Three lower bounds compared for a quadratic-plus-quartic potential in five dimensions

(a) A particle in five dimensions has H = −∇² + V with V = r⁴/20 + r²/4 (ħ²/2m = 1). E₀ is its lowest energy. Bound E₀ by a solvable potential, by a factorization and by Temple's inequality.
(b) E₀ is its lowest energy with angular momentum ℓ = 1. The rest is as in (a).

Bounds are rounded outwards (lower ones down, upper ones up), and energy variances are rounded up. Gaps, percentages and ratios of misses come from the rounded numbers as printed.

(a) The ground state has no node, so work among radial states. Here ∇²ψ = ψ″ + 4ψ′/r, with weight r⁴.

The harmonic potential V₀ = 9r²/16 has levels eₙ = (3/4)(4n + 5). Since
  V − V₀ + 1/2 = r⁴/20 − 5r²/16 + 1/2 = (1/20)(r² − 25/8)² + 3/256 ≥ 0
min–max gives E₀ ≥ 15/4 − 1/2 = 13/4.

For real W(r), integrating ‖ψ′ + Wψ‖² by parts gives H = A†A + U, with A = d/dr + W and U = V + div W − W², where div W = W′ + 4W/r (it is enough to treat ψ that vanish near r = 0). As A†A ≥ 0, E₀ ≥ inf U, and a number lies under U if the difference can be written with no negative term. With W = br² + ar, U = (1/20 − b²)r⁴ − 2abr³ + (1/4 − a²)r² + 6br + 5a, and inf U is largest near a = 0.673 and b = 0.0614. For W = 3r²/50 + 17r/25,
  div W = 9r/25 + 17/5 and W² = 9r⁴/2500 + 51r³/625 + 289r²/625
  U = 29r⁴/625 − 51r³/625 − 531r²/2500 + 9r/25 + 17/5
  U − 67/20 = r(r − 2)²(29r/625 + 13/125) + (9/500)(r − 5/3)² + r/250 ≥ 0
so E₀ ≥ 67/20 = 3.35.

Let E₁ be the next level in this sector. The harmonic potential V₀ = 16r²/25 has levels eₙ = (4/5)(4n + 5). Since
  V − V₀ + 4/5 = r⁴/20 − 39r²/100 + 4/5 = (1/20)(r² − 4)² + r²/100 ≥ 0
min–max gives E₁ ≥ 36/5 − 4/5 = 32/5. If E₁ ≥ ρ, then (H − E₀)(H − ρ) ≥ 0, so a state of mean energy η < ρ and variance σ² gives Temple's bounds η − σ²/(ρ − η) ≤ E₀ ≤ η.

For ψ = φ = e^(−5r²/12), (H − 25/6)ψ = (r⁴/20 − 4r²/9)φ. Averaging over the normalized φ², ⟨rⁿ⁺²⟩/⟨rⁿ⟩ = 3(n + 5)/5, so ⟨r²⟩ = 3, ⟨r⁴⟩ = 63/5, ⟨r⁶⟩ = 1701/25 and ⟨r⁸⟩ = 56133/125. Then
  (ψ, (H − 25/6)ψ) = ⟨r⁴/20 − 4r²/9⟩ = 63/100 − 4/3 = −211/300
  ‖(H − 25/6)ψ‖² = ⟨r⁸/400 − 2r⁶/45 + 16r⁴/81⟩ = 56133/50000 − 378/125 + 112/45 = 264397/450000
so η = 25/6 − 211/300 = 1039/300 and σ² = 264397/450000 − (211/300)² < 0.0929. Thus E₀ ≥ 1039/300 − 0.0929/(32/5 − 1039/300) > 3.431.

So 3.431 ≤ E₀ ≤ 3.464, a gap of 0.96% of the zero-point energy. Numerically (uncertified) E₀ ≈ 3.4509. On the same scale the lower bounds 3.250, 3.350 and 3.431 miss it by 5.8%, 2.9% and 0.58%, and the upper by 0.38%. Here Temple's inequality comes 0.1009/0.0199 ≈ 5.1 times closer than the factorization.

(b) Writing ψ = rYf(r), with Y a spherical harmonic, makes f a radial function in 7 dimensions, with ∇²f = f″ + 6f′/r and weight r⁶.

The harmonic potential V₀ = 16r²/25 has levels eₙ = (4/5)(4n + 7). Since
  V − V₀ + 23/30 = r⁴/20 − 39r²/100 + 23/30 = (1/20)(r² − 39/10)² + 37/6000 ≥ 0
min–max gives E₀ ≥ 28/5 − 23/30 = 29/6.

For real W(r), integrating ‖f′ + Wf‖² by parts gives H = A†A + U, with A = d/dr + W and U = V + div W − W², where div W = W′ + 6W/r (it is enough to treat f that vanish near r = 0). With W = br² + ar, U = (1/20 − b²)r⁴ − 2abr³ + (1/4 − a²)r² + 8br + 7a, and inf U is largest near a = 0.710 and b = 0.0639. For W = 3r²/50 + 18r/25,
  div W = 12r/25 + 126/25 and W² = 9r⁴/2500 + 54r³/625 + 324r²/625
  U = 29r⁴/625 − 54r³/625 − 671r²/2500 + 12r/25 + 126/25
  U − 99/20 = r(r − 13/6)²(29r/625 + 43/375) + (4/375)(r − 11/4)² + r/2700 + 7/750 ≥ 0
so E₀ ≥ 99/20 = 4.95.

The harmonic potential V₀ = r² has levels eₙ = 4n + 7. Since
  V − V₀ + 17/6 = r⁴/20 − 3r²/4 + 17/6 = (1/20)(r² − 15/2)² + 1/48 ≥ 0
min–max gives E₁ ≥ 11 − 17/6 = 49/6.

For f = φ = e^(−9r²/20), (H − 63/10)f = (r⁴/20 − 14r²/25)φ. Averaging over the normalized φ², ⟨rⁿ⁺²⟩/⟨rⁿ⟩ = 5(n + 7)/9, so ⟨r²⟩ = 35/9, ⟨r⁴⟩ = 175/9, ⟨r⁶⟩ = 9625/81 and ⟨r⁸⟩ = 625625/729. Then
  (f, (H − 63/10)f) = ⟨r⁴/20 − 14r²/25⟩ = 35/36 − 98/45 = −217/180
  ‖(H − 63/10)f‖² = ⟨r⁸/400 − 7r⁶/125 + 196r⁴/625⟩ = 25025/11664 − 539/81 + 1372/225 = 463337/291600
so η = 63/10 − 217/180 = 917/180 and σ² = 463337/291600 − (217/180)² < 0.136. Thus E₀ ≥ 917/180 − 0.136/(49/6 − 917/180) > 5.050.

So 5.050 ≤ E₀ ≤ 5.095, a gap of 0.89% of the height above the bottom of the well. Numerically (uncertified) E₀ ≈ 5.0752. On the same scale the lower bounds 4.833, 4.950 and 5.050 miss it by 4.8%, 2.5% and 0.50%, and the upper by 0.39%. Here Temple's inequality comes 0.1252/0.0252 ≈ 5.0 times closer than the factorization.